Sums of squares for the gap of a qutrit chain with a matrix-product ground state

On an infinite chain with the states |0⟩, |1⟩, |2⟩, Ω has amplitudes ⋯A(s₁)A(s₂)⋯, where
A(0) = [[1,1], [−2,0]]
A(1) = [[1,−1], [0,2]]
A(2) = [[0,1], [1,0]]
In H = Σhᵢ, each h projects 2 adjacent sites on the kernel of their density matrix in Ω. Bound the bulk gap Δ.

All bounds are rounded outwards (lower ones down, upper ones up). The percentage width comes from the printed bounds, as does the percentage after “at least”, which is rounded down.

The entries of A(s₁)A(s₂) give the 2-site states that occur in Ω:
(1,1): −|00⟩ + |01⟩ + |02⟩ + 3|10⟩ + |11⟩ − |12⟩ − 2|20⟩ + |22⟩
(1,2): |00⟩ + |01⟩ + |02⟩ + |10⟩ − 3|11⟩ + |12⟩ + 2|21⟩
(2,1): −2|00⟩ − 2|01⟩ − 4|10⟩ + 2|12⟩ + |20⟩ + |21⟩
(2,2): −2|00⟩ + 2|01⟩ − 2|02⟩ + 4|11⟩ + |20⟩ − |21⟩ + |22⟩
They span 4 of 9 dimensions. Products of length 2 span all 2×2 matrices and 3 sites have exactly 4 zero-energy states. So on any longer stretch those differ only by their end indices, and Ω is the infinite chain's only one. The range of h is the orthogonal complement, spanned by these vectors:
|00⟩ + |02⟩ + |11⟩ + |12⟩
|01⟩ + |02⟩ − |10⟩ − |12⟩
|00⟩ − |02⟩ − |10⟩ − |12⟩ − |20⟩ + |21⟩ + 2|22⟩
|11⟩ − |12⟩ + 2|21⟩ − 2|22⟩
|01⟩ − 2|02⟩ − |10⟩ − |11⟩ + |12⟩ − 3|20⟩ − |21⟩

The transfer map E(X) = ΣA(s)XA(s)ᵀ is [[2,0,0,3], [−2,2,−1,−2], [−2,−1,2,−2], [5,0,0,4]] on X₁₁,X₁₂,X₂₁,X₂₂. From (x + 1)(x − 1)(x − 3)(x − 7) = 0 its top eigenvalue is λ = 7, with left eigenvector L = diag(1, 1) and right R = [[9,−8], [−8,15]]. The next in modulus is 3, so the correlation length is 1.18.

One site has density matrix [[44,26,−11], [26,100,−39], [−11,−39,24]]/168. A single mode Σₓe^(ikx)(Oₓ − ⟨O⟩)Ω is orthogonal to Ω, so Δ is at most its energy f/S, where f and S are the Fourier sums over all x of ⟨O₀†HOₓ⟩ and of the connected Cₓ = ⟨O₀†Oₓ⟩. Cₓ and S come from unrounded values:
O | ⟨O⟩ | C₀, C₁, C₂ | f | k | S | Δ ≤
|0⟩⟨0| | 11/42 | 341/1764, −13/1764, 89/12348 | 0.18742 − 0.021812 cos k | 0 | 0.19298 | 0.859
|0⟩⟨1| | 13/84 | 0.571, 101/1008, 0.0570 | 0.324 − 0.0181 cos k | 0 | 0.964 | 0.318
|0⟩⟨2| | −11/168 | 0.139, −0.0179, 0.00737 | 0.09212 − 0.03417 cos k | 0 | 0.1208 | 0.480
|1⟩⟨0| | 13/84 | 0.238, 101/1008, 0.0570 | 0.1937 + 0.04952 cos k | 0 | 0.6302 | 0.386
|1⟩⟨1| | 25/42 | 425/1764, 23/1764, 53/12348 | 0.331 + 0.0322 cos k | 0 | 0.276 | 1.32
|1⟩⟨2| | −13/56 | 279/3136, 19/1344, 0.00248 | 0.094575 + (31/1372) cos k | 0 | 0.11966 | 0.980
|2⟩⟨0| | −11/168 | 0.258, −0.0179, 0.00737 | 0.386 − 0.0455 cos k | π | 965/3136 | 1.41
|2⟩⟨1| | −13/56 | 0.541, 19/1344, 0.00248 | 0.849 − 0.0573 cos k | 0 | 0.572 | 1.39
|2⟩⟨2| | 1/7 | 6/49, 0, 0 | 0.207 − 0.0238 cos k | 0 | 6/49 | 1.50
Optimizing a plane wave of one tensor B that replaces the A's on 1, 2, 3, 4, 5 sites (8, 24, 72, 216, 648 parameters, 3 s) gives Δ ≤ 0.1397, 0.1388, 0.13865, 0.13863, 0.13862 at k = 0.

Lower bounds. Let εₘ be the least nonzero level of m consecutive terms with open ends. Terms more than 1 apart commute, so their products are ≥ 0, and ‖h‖ ≤ 1. Squaring the block and adding its translates, as Knabe did, then gives Δ ≥ (mεₘ − 1)/(m − 1), which no length below makes positive. Gosset and Mozgunov's weights j(m + 1 − j) on the terms give (25/21)(ε₄ − 1/5) at m = 4. More flexibly, a semidefinite program makes Σᵢⱼhᵢhⱼ/(m − |i − j|) − γΣhᵢ/m + Y⊗1 − 1⊗Y ≥ 0 on the block, where Y acts on the excited states of m − 1 terms, within each class of strings that they connect. Over all translates Y cancels and only distant products are missing, so H² ≥ γH and Δ ≥ γ.
m | largest matrix | εₘ ≥ | Gosset–Mozgunov | unknowns in Y | γ | seconds
2 | 27 | 0.2803 | none | 15 | fails (≈ −0.013) | 0.01
3 | 81 | 0.2351 | none | 276 | 0.1331 | 0.1
4 | 243 | 0.2039 | 0.00464 | 3003 | 0.13775 | 9

What mattered at m = 3. Each version of that inequality is limited by a worst block state (uncertified), whose products at distance 0, 1, … add up to about the best γ, in units of its energy. With Y = 0 it has 26, 50, 24% of its energy on successive terms, whereas Y forces equal shares.
version | products by distance | γ
Y = 0 | 1.000, −1.148, 0.003 | none
no products beyond distance 1 | 1.0000, −0.9345 | 0.0654
full | 1.000, −0.871, 0.004 | 0.1331

So 0.13775 ≤ Δ ≤ 0.13862, a width of 0.63% of the upper bound. The level ε₄ exceeds Δ by at least 47%. A ring of 9 sites has gap 0.13850 (uncertified).